Levels of a sum of two powers, bounded by its classical partition function

In the continuum in three dimensions, H = −∇² + V(r) (ħ = 1, mass ½), with V(r) = r² + 4r^(3/2). Bound the lowest level E for ℓ = 0, 1, 2, 3, 4, 5 and 8, from integrals of the Boltzmann factor e^(−tV). Errors, in brackets, are relative to the kinetic energy.

Bounds are rounded outwards (lower ones down, upper ones up). Errors come from the printed numbers, unless stated otherwise.

Dividing out r^ℓ makes each of these levels a ground state in D = 3 + 2ℓ dimensions. There the classical partition function is Z = cJ/t^(D/2), with J = ∫r^(D−1) e^(−tV) dr and c = 2^(1−D)/Γ(D/2). Golden–Thompson gives e^(−tE) ≤ Z for every t (Symanzik's bound). One can instead bound the kinetic energy by the density's entropy (log-Sobolev), and then use Gibbs' variational principle. That raises the bound to E ≥ (D ln(e/2) − ln Z)/t, which is exact for an oscillator. For comparison, Hardy's inequality gives E ≥ min[V + 0.25(D − 2)²/r²]. From above, ψ = e^(−tV/2) has the energy ⟨V⟩ + 0.25t²⟨V′²⟩, where V′ = 6√r + 2r. Integrals are enclosed in interval arithmetic, and errors are measured from the middle of a validated node count's interval.

For ℓ = 0, D = 3, c = 1/(2√π) and 6.7874 < E < 6.7875, with a kinetic energy near 3.02.
- Hardy's inequality gives the minimum of V + 0.25/r², at r ≈ 0.46, so E ≥ 2.64 (137%).
- Symanzik, at t = 0.66: J ≈ 0.06308 and ln Z ≈ −3.406, so E ≥ 5.16 (54%).
- Log-Sobolev, at t = 0.5: J ≈ 0.106286, so tE is at least about 0.92056 + 2.46741, and E ≥ 6.775 (0.41%). Numerically, Gibbs' step causes 78% of the unrounded error.
- The trial state, at t = 0.49: ⟨V⟩ ≈ 3.8261 and ⟨V′²⟩ ≈ 50.0514, so E ≤ 6.831 (1.4%).

The log-Sobolev bound in the other sectors:
ℓ | c | t | J | ln Z | lower
1 | 1/(12√π) | 0.52 | 0.070364 | −4.0765 | 10.789 (0.26%)
2 | 1/(120√π) | 0.535 | 0.081049 | −5.6833 | 14.637 (0.19%)
3 | 1/(1680√π) | 0.55 | 0.13052 | −7.3449 | 18.375 (0.14%)
4 | 1/(30240√π) | 0.56 | 0.28301 | −8.9626 | 22.032 (0.11%)
5 | 1/(665280√π) | 0.565 | 0.80261 | −10.4892 | 25.625 (0.092%)
8 | 1/(17643225600√π) | 0.584 | 44.3196 | −15.26494 | 36.1218 (0.059%)

The other two lower bounds, the trial state's upper bound, and the true level with its uncertified kinetic energy:
ℓ | Hardy | Symanzik | trial state | E between | ⟨T⟩
1 | 6.97 (80%) | 8.20 (54%) | 10.843 (0.86%) | 10.8015 and 10.8016 | 4.81
2 | 10.97 (56%) | 11.13 (54%) | 14.688 (0.59%) | 14.6493 and 14.6494 | 6.55
3 | 14.81 (43%) | 13.96 (54%) | 18.425 (0.46%) | 18.3867 and 18.3868 | 8.23
4 | 18.54 (35%) | 16.73 (54%) | 22.079 (0.36%) | 22.0430 and 22.0431 | 9.88
5 | 22.1 (31%) | 19.4 (54%) | 25.670 (0.30%) | 25.6355 and 25.6356 | 11.5
8 | 32.8 (20%) | 27.4 (54%) | 36.163 (0.19%) | 36.13137 and 36.13138 | 16.3

Hardy beats Symanzik for ℓ = 3, 4, 5 and 8, but never beats log-Sobolev here.